Is Seidl's plan optimal for three electrons with a softened Coulomb repulsion?

On a continuous line, the unit cells from x = 0 to 9 have constant densities ρ = A 0.15, B 0.15, C 0.2, D 0.25, E 0.3, F 0.35, G 0.45, H 0.5, J 0.65. Pairs at distance d repel with w = 1/√(d² + 4). V is the least mean repulsion of any plan, a joint distribution of the 3 positions with density ρ.

Bounds on V are rounded outwards (lower ones down, upper ones up), and percentages come from the printed numbers. Numbers after “at least” are rounded down, and those after “within” up, as is the constant κ.

With ∫xρ = 17.15 and ∫x²ρ = 115.70, the mean d² of a pair is at most (115.70 − 294.12/3) ≈ 17.7, which would need a fixed centre of mass. As w is falling and convex in d², V ≥ 0.644.

The running totals of ρ are 0.15, 0.3, 0.5, 0.75, 1.05, 1.4, 1.85, 2.35, 3. Seidl's plan puts particles where they reach t, t + 1 and t + 2, for t uniform in (0, 1), moving linearly through
t | positions | repulsion, at the unrounded positions
0 | 0, 4.83, 7.3 | 0.638
0.05 | 0.33, 5, 7.4 | 0.653
0.15 | 1, 5.29, 7.6 | 0.683
0.3 | 2, 5.71, 7.9 | 0.735
0.35 | 2.25, 5.86, 8 | 0.748
0.4 | 2.5, 6, 8.08 | 0.764
0.5 | 3, 6.22, 8.23 | 0.795
0.75 | 4, 6.78, 8.62 | 0.859
0.85 | 4.33, 7, 8.77 | 0.880
1 | 4.83, 7.3, 9 | 0.912
Integrating over t gives V ≤ 0.7860659. The plan would be optimal if w were convex in d, but w is concave below d ≈ 1.41. The tangent at d = 2.55 stays under w down to 0, and using it on that stretch makes w convex and gives V ≥ 0.7821772. The two differ because neighbours come within 1.70.

A plan on cell centres becomes a continuous one, with the same distances, when all particles slide together across their cells. This one gives V ≤ 0.7994:
probability | cells | d | repulsion, rounded
0.05 | AEH | 4, 7, 3 | 0.2236 + 0.1374 + 0.2774 = 0.6384
0.1 | AFH | 5, 7, 2 | 0.1857 + 0.1374 + 0.3536 = 0.6767
0.15 | BFH | 4, 6, 2 | 0.2236 + 0.1581 + 0.3536 = 0.7353
0.05 | CFH | 3, 5, 2 | 0.2774 + 0.1857 + 0.3536 = 0.8167
0.05 | CFJ | 3, 6, 3 | 0.2774 + 0.1581 + 0.2774 = 0.7129
0.1 | CGJ | 4, 6, 2 | 0.2236 + 0.1581 + 0.3536 = 0.7353
0.25 | DGJ | 3, 5, 2 | 0.2774 + 0.1857 + 0.3536 = 0.8167
0.1 | EGJ | 2, 4, 2 | 0.3536 + 0.2236 + 0.3536 = 0.9308
0.15 | EHJ | 3, 4, 1 | 0.2774 + 0.2236 + 0.4472 = 0.9482

For a lower bound, take any plan and round each coordinate up or down at random, independently and without bias, to a mesh of spacing h. That adds a variance of h²/6 on average, so if w″ ≤ κ the repulsion rises by at most κh²/6 for each pair, or κh²/2 in all. Here w″ peaks at d² = 6, and κ = 0.0253 suffices. Whatever the plan, each cell's weight goes equally to its ends, giving node occupations m. So for any potential u on the nodes, the rounded plan costs at least the mesh bound, Σmu + min(repulsion − Σu), minimized over all their configurations. For h = 1, with an optimal u rounded:
x = 0, 1, 2, 3, 4, 5, 6, 7, 8, 9: m = 0.075, 0.15, 0.175, 0.225, 0.275, 0.325, 0.4, 0.475, 0.575, 0.325; u = 0, 0.0587, 0.1173, 0.1987, 0.2966, 0.4107, 0.449, 0.4826, 0.3857, 0.2541
Rounded down, Σmu is 1.00227 and the minimum is −0.21681, with particles at 3, 6 and 8.

Finer meshes, with upper bounds from sliding plans across cells of side h (the best of which stands for V in gap/V), give
h | nodes | mesh bound | κh²/2, rounded up | V ≥ | V ≤ | gap/V | time
1 | 10 | 0.7854 | 0.0127 | 0.7727 | 0.7994 | 3.4% | 0.01 s
1/2 | 19 | 0.7854 | 0.0032 | 0.7822 | 0.7898 | 0.97% | 0.01 s
1/4 | 37 | 0.78612 | 0.00080 | 0.78532 | 0.78685 | 0.19% | 0.02 s
1/8 | 73 | 0.78602 | 0.00020 | 0.78582 | 0.78631 | 0.062% | 0.06 s
1/16 | 145 | 0.786068 | 0.000050 | 0.786018 | 0.786117 | 0.013% | 0.3 s
1/32 | 289 | 0.7860634 | 0.0000124 | 0.7860510 | 0.7860807 | 0.0038% | 2 s

The best of these bounds are 0.7860510 ≤ V ≤ 0.7860659, so Seidl's plan is within 0.0019%, but not proved optimal. Changing the range in w = 1/√(d² + s), and taking the better of the mesh h = 1/16 and the bounds from Seidl's plan:
s | V ≥ | V ≤ | Seidl's plan | which is
0.25 | 0.9734 | 0.9735 | 0.9735 | optimal, as the tangent at d = 0.64 leaves w unchanged at all its distances
1 | 0.9219 | 0.9220 | 0.9220 | optimal, as the tangent at d = 1.28 leaves w unchanged at all its distances
9 | 0.66102 | 0.66107 | 0.66199 | too high by at least 0.13%
36 | 0.42295 | 0.42297 | 0.42664 | too high by at least 0.86%